Pairing of 5 active spin-½ fermions in momentum shells of a periodic cube: quasi-spin bounds

Above one frozen level, the model keeps four levels at ε = 0, 1, 2, 3 (in model units), with room for 6, 12, 8, 6 time-reversed pairs. Of the 5 spin-½ fermions, one in level 2 stays unpaired (seniority 1), and its fixed energy 1 is left out. With p_j pairs in level j, and S₊ = Σ S_j₊ creating a pair in any state,
H = 2 p₂ + 4 p₃ + 6 p₄ − G S₊S₋, G = 0.5.
Bound the lowest energy E in this sector.

Bounds are rounded outwards (lower ones down, upper ones up), and the terms that go into them to the safe side. Gaps come from the printed numbers, unless stated otherwise.

Blocking leaves Ω = 6, 11, 8, 6 places for 2 pairs. The levels are quasi-spins 3, 11/2, 4, 3, with S_j₊S_j₋ = p_j(Ω_j − p_j + 1). The Fermi sea p = (2, 0, 0, 0) gives E ≤ 0 − 0.5·(2·5) = −5. The total quasi-spin is ≤ 31/2, so its Casimir gives S₊S₋ ≤ 2·30 = 60 and E ≥ 0 − 0.5·60 = −30. The state φ that attains 60 fills each level to 2/31, and has energy (2/31)·90 − 30 ≤ −24.19.

Cauchy–Schwarz. With weights w = 0.233, 0.371, 0.237, 0.159 of sum 1, S₊S₋ ≤ Σ S_j₊S_j₋/w_j, so H ≥ Σ f_j(p_j) with convex f_j:
f₁ = −(0.5/0.233) p(7 − p), increments −12.88, −8.58, −4.29, 0, 4.29, 8.58
f₂ = 2 p − (0.5/0.371) p(12 − p), increments −12.82, −10.13, −7.43, −4.74, …, 14.13
f₃ = 4 p − (0.5/0.237) p(9 − p), increments −12.88, −8.66, −4.44, −0.22, 4.00, 8.22, 12.44, 16.66
f₄ = 6 p − (0.5/0.159) p(7 − p), increments −12.87, −6.58, −0.29, 6.00, 12.29, 18.58
The 2 smallest increments end at −12.88 (next: −12.87) and give p = (1, 0, 1, 0), so E ≥ −12.876 + 0 − 12.878 + 0 ≥ −25.76.

Two-level pieces. Write H as a sum of three pieces, each with one step of the spectrum and a share of G, so that E is at least the sum of their minima. With q pairs above level k, a piece is tridiagonal in q, for two quasi-spins that Perron–Frobenius makes maximal.
k | piece | quasi-spins | q | lowest ≥
1 | 2 q − 0.19 S₊S₋ | 3, 25/2 | 0 to 2 | −8.423
2 | 2 q − 0.19 S₊S₋ | 17/2, 7 | 0 to 2 | −9.902
3 | 2 q − 0.12 S₊S₋ | 25/2, 3 | 0 to 2 | −6.668
Piece 1 has diagonal (−1.9, −3.89, −5.12) and off-diagonal −0.19·(√250, √288). Shifted by 8.423, its pivots are 6.52, 3.15, 0.0018 > 0.
Piece 2 has diagonal (−6.08, −3.89, −0.94) and off-diagonal −0.19·(√448, √442). Shifted by 9.902, its pivots are 3.82, 1.78, 0.00035 > 0.
Piece 3 has diagonal (−5.76, −1.72, 2.8) and off-diagonal −0.12·(√288, √250). Shifted by 6.668, its pivots are 0.908, 0.381, 0.0092 > 0.
Summing all three, E ≥ −24.993.

Schur complement. The state φ draws 2 of 31 places without replacement, so its energy variance is (2·29/30)·[388/31 − (90/31)²] ≤ 7.903. Orthogonal to φ the quasi-spin is ≤ 29/2, so S₊S₋ ≤ 1·29 and H ≥ 0 − 0.5·29 = −14.5. With φ's energy rounded down, the lower root of (−24.194 − E)(−14.5 − E) = 7.903 gives E ≥ −24.951.

Barta. No off-diagonal element of H is positive, so E is at least the least local energy Hψ/ψ of any ψ > 0. With the amplitude Π x_j^p_j on each placement of the 2 pairs, Hψ/ψ = Σ 2ε_j p_j − G[2 + (Σ p_j/x_j)(Σ (Ω_j − p_j) x_j)]. For x = 1, 0.8654, 0.7627, 0.6818, the five lowest of the 10 fillings p and the highest are
(2, 0, 0, 0): 0 − 0.5·(2 + 2·23.7118) ≥ −24.7118
(0, 0, 0, 2): 12 − 0.5·(2 + 2.933412·24.3482) ≥ −24.7117
(0, 0, 2, 0): 8 − 0.5·(2 + 2.622264·24.1864) ≥ −24.7116
(0, 2, 0, 0): 4 − 0.5·(2 + 2.311071·23.981) ≥ −24.7109
(0, 0, 1, 1): 10 − 0.5·(2 + 2.777838·24.2673) ≥ −24.7054
(1, 0, 0, 1): 6 − 0.5·(2 + 2.466706·24.03) ≥ −24.6375
So E ≥ −24.7118.

The projected BCS state (S₁₊ + 0.87 S₂₊ + 0.76 S₃₊ + 0.68 S₄₊)²|blocked⟩/2! has a squared norm of about 228, the t² coefficient of (1 + t)⁶ (1 + 0.7569 t)¹¹ (1 + 0.5776 t)⁸ (1 + 0.4624 t)⁶. It has ⟨p⟩ ≈ 0.546, 0.766, 0.429, 0.259 and, from unrounded values, Σ 2ε_j⟨p_j⟩ ≤ 4.80196 and ⟨S₊S₋⟩ ≥ 58.9922, so E ≤ 4.80196 − 0.5·58.9922 ≤ −24.6941. Barta's least and greatest local energies Hψ/ψ for a converged ψ > 0 (10 components, 10 ms) give −24.6945 ≤ E ≤ −24.6944, with ⟨p⟩ ≈ 0.546, 0.761, 0.433, 0.260. That upper bound is a gain of 19.6944 on the sea, of which this projected state misses 0.0015%.

The column G = 0.5 gives the gap from each lower bound above to −24.6944, as a share of that gain. The other two use their own gains, and retuned, unrounded bounds.
method | G = 0.125 | G = 0.5 | G = 2 | time
Casimir | 170% | 27% | 6.0% | <1 ms
Cauchy–Schwarz | 10% | 5.4% | 4.2% | 30 ms
two-level pieces | 25% | 1.5% | 0.084% | 20 ms
Schur | 90% | 1.3% | 0.014% | <1 ms
Barta | 2.5% | 0.088% | 0.0046% | 9 ms